Freezing one spin at a time: a lower bound for a 12-site piece of the triangular lattice in the Hubbard model

The sites, with one orbital each, lie on a triangular grid:

     1
   2   3       4
 5   6   7   8   9
          10  11
            12

The 20 nearest-neighbour bonds are 1–2–3, 5–6–7–8–9, 10–11–12, 1–3, 2–5, 2–6, 3–6, 3–7, 4–8, 4–9, 7–10, 8–10, 8–11, 9–11 and 10–12. The Hamiltonian is H = −Σ tᵢⱼhᵢⱼ + U Σ nᵢ↑nᵢ↓, where hᵢⱼ = Σσ (c†ᵢσ cⱼσ + h.c.) hops along a bond. The hopping tᵢⱼ is 0.5 on 8–11, and 1 on the other bonds, with U = 3.

We bound E₀, the lowest energy of this finite lattice model with 10 electrons, from below using only 12×12 matrices.

Bounds are rounded outwards (lower ones down, upper ones up), unless marked “about”. Gaps and percentages come from the printed numbers.

The one-electron levels are −3.5174, −2.9393, −1.3243, −0.9039, −0.6180, 0.3458, 0.6477, 1.4008, 1.5583, 1.6180, 1.7590 and 1.9734, so 10 free electrons close a shell below a gap of 0.9638. Minimizing the one-body part and the interaction separately gives about −18.61. From above, the best determinant found, which breaks spin symmetry with |n↑ − n↓| up to 0.49, gives −12.326 and a Lanczos vector of spin 0 over 627,264 determinants gives E₀ ≤ −13.615, a correlation energy of 1.289.

Every multiplet has a state with five electrons of each spin. Write H = H↑ + H↓, where H↑ has the up spins' one-body terms and half of the interaction. The down electrons don't move in H↑ (a Falicov–Kimball model), so its minimum is found by freezing them on five sites, raising those by 1.5, and filling the lowest five levels. H↓ has the same minimum. There are 792 patterns, in 484 symmetry classes, and all were bounded in interval arithmetic in 0.03 s. These are the lowest eight and the highest two. A bond is cut if just one of its ends holds a frozen electron.

frozen on | equivalent patterns | bonds cut | moving electrons there | energy ≥
{3, 4, 6, 8, 11} | 1 | 13 | 1.07 | −7.1515
{2, 3, 4, 8, 11} | 2 | 13 | 1.09 | −7.1393
{3, 4, 6, 10, 11} | 1 | 14 | 1.07 | −7.1286
{3, 4, 6, 8, 10} | 1 | 13 | 1.09 | −7.1251
{2, 3, 4, 6, 11} | 1 | 12 | 1.10 | −7.1205
{2, 3, 4, 10, 11} | 2 | 14 | 1.09 | −7.1154
{3, 4, 8, 10, 11} | 2 | 11 | 1.10 | −7.1150
{3, 4, 6, 8, 12} | 1 | 13 | 1.09 | −7.1090
{1, 3, 5, 7, 10} | 2 | 10 | 1.36 | −6.4118
{1, 2, 3, 5, 7} | 2 | 6 | 1.55 | −6.3551

With {3, 4, 6, 8, 11} frozen, the filled levels are −2.919, −2.355, −0.906, −0.620 and −0.351, and the next is 0.943. Before rounding, the filled levels add up to the table's first energy, so E₀ ≥ 2×(−7.1515) = −14.3030. That closes 86% of the distance from −18.61 to the upper bound and leaves 53% of the correlation energy.

Nothing yet makes the frozen and the moving electrons share one density, as the two spins do at Sᶻ = 0 in any multiplet. Adding Σ wᵢ(nᵢ↑ − nᵢ↓) to H↑ and subtracting it from H↓ leaves H unchanged, and keeps the halves mirror images. A moving electron now pays wᵢ and a frozen one −wᵢ. The table gives mean densities per spin and site for the pattern above, each rounded on its own, and tuned values of w, with w₁ = 0.

equivalent sites | frozen | moving | trial state | w
1, 5 | 0 | 0.64 | 0.47 | 0
2 | 0 | 0.43 | 0.37 | −0.09
3, 6 | 1 | 0.22 | 0.41 | −0.09
4 | 1 | 0.18 | 0.39 | −0.11
7 | 0 | 0.63 | 0.47 | 0.08
8 | 1 | 0.23 | 0.38 | −0.04
9 | 0 | 0.62 | 0.41 | −0.06
10 | 0 | 0.43 | 0.39 | −0.03
11 | 1 | 0.21 | 0.41 | −0.06
12 | 0 | 0.55 | 0.41 | −0.08

lowest patterns now | bonds cut | filled levels' sum ≥ | Σw over the pattern | energy ≥
{3, 4, 5, 8, 11} | 13 | −7.2885 | −0.3 | −6.9885
{3, 8, 9, 10, 12} | 12 | −7.2849 | −0.3 | −6.9849
{3, 5, 8, 10, 12} | 13 | −7.2249 | −0.24 | −6.9849
{3, 4, 5, 7, 11} | 14 | −7.1643 | −0.18 | −6.9843
{3, 4, 5, 10, 11} | 14 | −7.2725 | −0.29 | −6.9825
{3, 5, 8, 9, 12} | 14 | −7.2523 | −0.27 | −6.9823

So E₀ ≥ 2×(−6.9885) = −13.9770, and the gap shrinks by 47%, to 28% of the correlation energy. For other U and electron numbers N the same steps give:

U | N | a lowest pattern at w = 0 | bonds cut | E₀ ≥ | with tuned w | E₀ ≤ (determinant)
−4 | 10 | {1, 5, 7, 9, 12} | 13 | −30.790 | −30.230 | −27.944
0.5 | 10 | {2, 3, 4, 8, 11} | 13 | −17.714 | −17.604 | −17.542
2 | 10 | {3, 4, 6, 8, 11} | 13 | −15.476 | −15.165 | −14.369
4 | 10 | {3, 4, 6, 8, 11} | 13 | −13.329 | −13.026 | −10.683
8 | 10 | {2, 3, 4, 5, 12} | 10 | −10.910 | −10.694 | −7.352
16 | 10 | {1, 3, 4, 5, 12} | 10 | −9.166 | −8.806 | −5.271
3 | 4 | {4, 12} | 4 | −12.581 | −12.091 | −11.784
3 | 6 | {1, 5, 7} | 8 | −14.727 | −14.008 | −13.176
3 | 8 | {1, 3, 5, 6} | 6 | −15.330 | −14.765 | −13.599
3 | 12 | {2, 3, 6, 8, 9, 10} | 14 | −11.606 | −11.118 | −9.034
3 | 14 | {2, 3, 6, 7, 8, 10, 11} | 9 | −7.335 | −6.354 | −4.387
3 | 16 | {1, 2, 3, 5, 6, 7, 8, 10} | 5 | −0.784 | 0.136 | 1.694